Two spinless fermions in a quartic double well, in one dimension

Two spinless fermions (ħ = m = 1) move in the continuum on the whole line, in the potential v(x) = 0.25x⁴ − 2x². They have the Rydberg-dressed repulsion w(r) = 0.5/[1 + r⁶]. E is the lowest level, and E′ the second level.

Bounds, including those on v and orbital energies, are rounded outwards (lower ones down, upper ones up). Tabulated gaps come from the printed numbers.

Cutting the line at ±5 with Neumann conditions can only lower E, and v ≥ 106.250 outside. With one or two particles out there, their repulsion dropped and the rest bounded as below, the energy is at least −2.662 + 106.250 = 103.588 or 2 × 106.250 = 212.500. So a lower bound for |x| < 5 holds on the whole line, up to 103.588.

Inside the cuts, orbitals 1 to 4 have energies of at least −2.661451, −2.651735, −0.510296, −0.180793. Dropping w gives E ≥ −2.661451 − 2.651735 = −5.313186.

A preliminary trial state gives E ≤ −5.31. Bazley's inequality w ≥ P[P(w + c)⁻¹P]⁻¹P − c holds for any projection P and shift c > 0. If P keeps the orbital products with energy under the cutoff −5.31 + c, all others stay at or above −5.31, and a finite matrix gives the bound. For the orbitals (1,2) alone, ⟨w⟩ ≈ 0.21570 − 0.21504 ≈ 0.00066 would become 1/0.4998387 − 2 ≈ 0.00065 at c = 2. The cutoff −3.31 keeps one state and gives −5.313. The final trial state's main configurations in the first eight orbitals have these uncertified weights.
orbitals | energy | in that matrix's lowest state | in the final trial state
(1,2) | −2.661451 − 2.651735 = −5.313186 | 1.0000 | 1.0000
all others | – | under 0.0005 | under 0.0005

Rayleigh–Ritz with walls at ±5 gives upper bounds, and gaps are relative to w's effect, 0.000661.
c | cutoff | Neumann states | lower | upper | gap | time
2 | −3.31 | 1 | −5.312540 | −5.312517 | 3.5% | 40 ms
3 | −2.31 | 5 | −5.312536 | −5.312521 | 2.3% | 40 ms
7 | 1.69 | 14 | −5.3125318 | −5.3125250 | 1.0% | 40 ms
So −5.3125318 ≤ E ≤ −5.3125250. Even without w, the enclosures of the orbital energies would leave a gap of 5.5×10⁻⁶. The trial state has ⟨w⟩ ≈ 0.000647 and largest natural occupations 1.000, 1.000, under 0.001, under 0.001.

The same method encloses the other states.
state | bound without w (inside the cuts) | main orbitals and weight | lower | upper | minus E
second level | −3.171747 | (1,3), 93% | −3.1007442 | −3.1007354 | [2.2117808, 2.2117964]
third level | −3.162031 | (2,3), 93% | −3.0874961 | −3.0874865 | [2.2250289, 2.2250453]

Other repulsions give:
w | E | E′ − E
0.05/[1 + r⁶] | [−5.31312, −5.31311] | [2.15130, 2.15133]
0.125/[1 + r⁶] | [−5.31303, −5.31301] | [2.16472, 2.16476]
0.25/[1 + r⁶] | [−5.31286, −5.31285] | [2.18373, 2.18376]
0.75/[1 + r⁶] | [−5.31222, −5.31220] | [2.23078, 2.23082]